A ground-state bootstrap for the XXZ chain

Each site n ∈ ℤ has a spin ½, with Pauli matrices Xₙ, Yₙ, Zₙ, and

H = Σₙ [XₙXₙ₊₁ + YₙYₙ₊₁ + 0.75 ZₙZₙ₊₁].

Without a trial state, bound ⟨YₙYₙ₊₁⟩ and the energy per site, e, in every translation-invariant ground state.

Bounds are rounded outwards (lower ones down, upper ones up). Widths and percentages come from the printed bounds.

A ground state is stationary and no local operator A can lower its energy, so ⟨[H, A]⟩ = 0 and ⟨A†[H, A]⟩ ≥ 0. Here

[H, Xₙ] = 2i(−Yₙ₋₁Zₙ + 0.75Zₙ₋₁Yₙ + 0.75YₙZₙ₊₁ − ZₙYₙ₊₁),
[H, Yₙ] = 2i(Xₙ₋₁Zₙ − 0.75Zₙ₋₁Xₙ − 0.75XₙZₙ₊₁ + ZₙXₙ₊₁),
[H, Zₙ] = 2i(−Xₙ₋₁Yₙ + Yₙ₋₁Xₙ + XₙYₙ₊₁ − YₙXₙ₊₁).

A semidefinite program over locally translation-invariant density matrices on three spins gives only ⟨YₙYₙ₊₁⟩ ≥ −1. Each line adds one equation, or the real part of one inequality, rescaled and with its strings translated to the origin. It was picked for its gain and brevity, from up to 12 violated ones tried at that step. Its value at the previous optimum and the program's new bound follow. Any last steps that gained almost nothing are left out.
- A = Y₁ − Y₂ − iZ₁X₂: ⟨15X₁X₂ − 3Y₁Y₂ + 13Z₁Z₂ + 4X₁X₃ + 3Z₁Z₃⟩ ≤ −7 (was 3.00), and now ⟨YₙYₙ₊₁⟩ ≥ −0.928.

Starting afresh from ⟨YₙYₙ₊₁⟩ ≤ 1:
- A = X₁ − X₂ + 2iZ₁Y₂: ⟨2X₁X₂ + 27Y₁Y₂ + 22Z₁Z₂ + 8Y₁Y₃ + 6Z₁Z₃⟩ ≤ −14 (was 35.00), and now ⟨YₙYₙ₊₁⟩ ≤ 0.109.
- A = 2Z₁ − iX₁Y₂ + iY₁X₂: ⟨14X₁X₂ + 14Y₁Y₂ − 5Z₁Z₂ + 4X₁X₃ + 4Y₁Y₃ − 3Z₁Z₃⟩ ≤ −8 (was 5.45), and now ⟨YₙYₙ₊₁⟩ ≤ −0.073.
- A = Y₁ + iX₁Z₂ − iZ₁X₂: ⟨15X₁X₂ + Y₁Y₂ + 13Z₁Z₂ + 4X₁X₃ − 8Y₁Y₃ + 3Z₁Z₃⟩ ≤ −7 (was −2.21), and now ⟨YₙYₙ₊₁⟩ ≤ −0.105.
- A = X₁ − 2X₂ + 2iZ₁Y₂: ⟨6X₁X₂ − 42Y₁Y₂ − 35Z₁Z₂ − 8Y₁Y₃ − 12Z₁Z₃⟩ ≥ 20 (was 14.81), and now ⟨YₙYₙ₊₁⟩ ≤ −0.144.

Starting afresh from e ≤ 1.089:
- A = Z₁ − Z₂ + 2iY₁X₂: ⟨7X₁X₂ + 7Y₁Y₂ − Z₁Z₂ + 2X₁X₃ + 2Y₁Y₃⟩ ≤ −4 (was 12.45), and now e ≤ 0.001.
- A = X₁X₂ + Y₁Y₂ + Z₁Z₂: ⟨4X₁X₂ + 4Y₁Y₂ + 3Z₁Z₂ − 4X₁X₃ − 4Y₁Y₃ − 3Z₁Z₃⟩ ≤ 0 (was 11.00), and now e ≤ −0.296.
- A = 2Y₁ + iX₁Z₂ − 2iZ₁X₂: ⟨42X₁X₂ + 35Z₁Z₂ + 16X₁X₃ − 16Y₁Y₃ + 6Z₁Z₃⟩ ≤ −22 (was −2.03), and now e ≤ −0.488.

The state may be averaged over complex conjugation and over the Pauli strings that commute with H, which settles many equations. With the remaining ones that fit the window (for single strings A within it), and the inequalities of all A on k adjacent spins, the bounds are as follows. Widths are those of e, relative to the estimate |e| ≈ 1.63061 from the trial state below.

spins | k | equations | ⟨YₙYₙ₊₁⟩ | e | width / |e| | time
3 | 2 | 0 | −0.905 to −0.243 | −1.839 to −0.916 | 57% | 0.09 s
4 | 3 | 6 | −0.749 to −0.396 | −1.839 to −1.317 | 32% | 0.2 s
5 | 4 | 18 | −0.687 to −0.483 | −1.719 to −1.372 | 21% | 2 s
6 | 4 | 96 | −0.686 to −0.509 | −1.719 to −1.488 | 14% | 5 s

A matrix-product state of bond dimension 32 has ⟨YₙYₙ₊₁⟩ = −0.6108 and proves e ≤ −1.63061. On six spins:

conditions | ⟨YₙYₙ₊₁⟩
equations only | −0.862 to 0.951
equations, k = 1 | −0.862 to 0.291
equations, k = 2 | −0.767 to −0.328
equations, k = 3 | −0.690 to −0.475
equations, k = 4 | −0.686 to −0.509
e ≤ −1.63061 only | −0.817 to −0.448
equations, k = 4, e ≤ −1.63061 | −0.680 to −0.557

The interval from commutators, of width 0.177, is 2.1 times narrower than the one from the trial energy, of width 0.369. On six spins positivity alone gives e ≥ −1.719, and commutators add nothing to these digits. Without a trial state, the best bounds are −0.686 ≤ ⟨YₙYₙ₊₁⟩ ≤ −0.509 and −1.719 ≤ e ≤ −1.488. They come from the first table's row for six spins. The programs' certificates are not printed.